Delsarte–Yudin and Cohn–Woo three-point bounds for 10 axes on ℝP⁵ with the inverse-cube repulsion 1/r³

N = 10 undirected axes in ℝ⁶ act as classical particles. Two at an angle θ have the distance r = sin θ. The energy E sums 1/r³ over all 45 pairs, and E₀ is its minimum.

Bounds are rounded outwards (lower ones down, upper ones up). The percentages that pairs and triples leave or close come from the printed bounds.

With t = cos²θ, a pair has f(t) = 1/(1 − t)^(3/2). The zonal polynomials of ℝP⁵ are P₁ = (6t − 1)/5, P₂ = (80t² − 48t + 3)/35, P₃ = (112t³ − 120t² + 30t − 1)/21, P₄ = (2304t⁴ − 3584t³ + 1680t² − 240t + 5)/165, … By the addition theorem, each structure factor S_k = 1 + (1/5) Σ_pairs P_k(t) is a sum of squares. For h = Σ c_k P_k,
E = 50 c₀ − 5 h(1) + Σ_pairs (f − h) + 5 Σ_(k≥1) c_k S_k,
so E₀ ≥ 50 c₀ − 5 h(1) if h ≤ f and c₁, c₂, … ≥ 0.

Where should h touch f? The uniform moments are ⟨t^j⟩ = 1/6, 1/16, … If S₁ to S_m vanished, a particle's 9 partners would have Σ t^j = 10⟨t^j⟩ − 1 = 2/3, −3/8, … up to j = m. Rule m, the Gauss or Radau quadrature for these sums, puts w partners at each root t of a polynomial. As f's derivatives are nonnegative, its Hermite interpolant there is an h ≤ f. Each has c_k ≥ 0, and proves E₀ ≥ 5 Σ w f. The last column is the rule's own 1 + Σ w P_(m+1)(t), which no real configuration can make negative. All entries are calculated from the unrounded t and w.
m | polynomial | t (w) | f(t) | lower bound | S_(m+1)
1 | 27t − 2 | 2/27 (9) | 1.122 | 50.5066 | 0.97
At m = 2, the rule has a root outside (0, 1). Rule 1 has S₃ = 1.3, S₄ = 0.73, S₅ = 1.2, S₆ = 0.89, S₇ = 1.0, and nothing negative up to k = 12, so by duality those degrees add nothing.

The tangent at t = 0.07 is, to 6 decimals,
h = 1.115002 + 1.79839(t − 0.07)
= 0.989115 + 1.79839t
= 1.288846 + 1.498658 P₁.
Here f − h = (t − 0.07)² f⁽²⁾(ξ)/2 ≥ 0, h(1) = 2.7875 and E₀ ≥ 50.504.

Rule 1 needs equiangular axes with Σ_z (x·z)(z·y) = (5/3) x·y. Among the 8 triangles on a pair, positive minus negative products of cosines would number (−1/3)/√t = −1.2247, so 3.388 would be positive, which isn't an integer. About one particle, each of its partners would see others at azimuthal cosines 0.214 (×3.388), −0.374 (×4.612), so (from the unrounded values) their structure factors on S⁴ would start 0, 0, 1.39, 0.86, 1.02, 1.4.

For three distinct particles x, y, z let u = x·y, v = x·z, p = y·z − uv and q = (1 − u²)(1 − v²). The zonal polynomials of the azimuths about x become Q₀ = 1, Q₁ = p, Q₂ = (5p² − q)/4, Q₃ = (7p³ − 3pq)/4, Q₄ = (21p⁴ − 14p²q + q²)/8, Q₅ = (33p⁵ − 30p³q + 5pq²)/8, … Averaged over triples, for i, j of the parity of k, M_k[i, j] = 8⟨u^i v^j Q_k⟩ + ⟨u^(i+j) (1 − u²)^k⟩ is positive semidefinite, by the same addition theorem, and the Gram determinant requires q ≥ p². A semidefinite program adds this up to total degree D, and interval arithmetic verifies its bound (D = 20 lost precision and is left out).
D | moments | nearest shells t (w) with w > 0.06, uncertified | lower bound | seconds
8 | 14 | 0.07 (9) | no gain | 0.2
12 | 33 | 0.07 (9) | no gain | 0.4
16 | 63 | 0.07 (9) | no gain | 1.2

The best of 1000 numerical descents has, numerically, 2 kinds of site (6 + 4). Its pairs lie at t = 0.016 (×3), 0.056 (×6), 0.079 (×12), 0.084 (×24), where f = 1.024, 1.090, 1.132, 1.140 (at the unrounded t). Its verified energy gives 50.5066 ≤ E₀ ≤ 50.5455. Random positions average 76.39, so the correlation energy (the amount that the upper bound saves) is 25.84. Pairs alone leave 0.15% of the correlation energy. Triples close 0% of that at D = 8, 0% at D = 12 and 0% at D = 16, leaving 0.15%.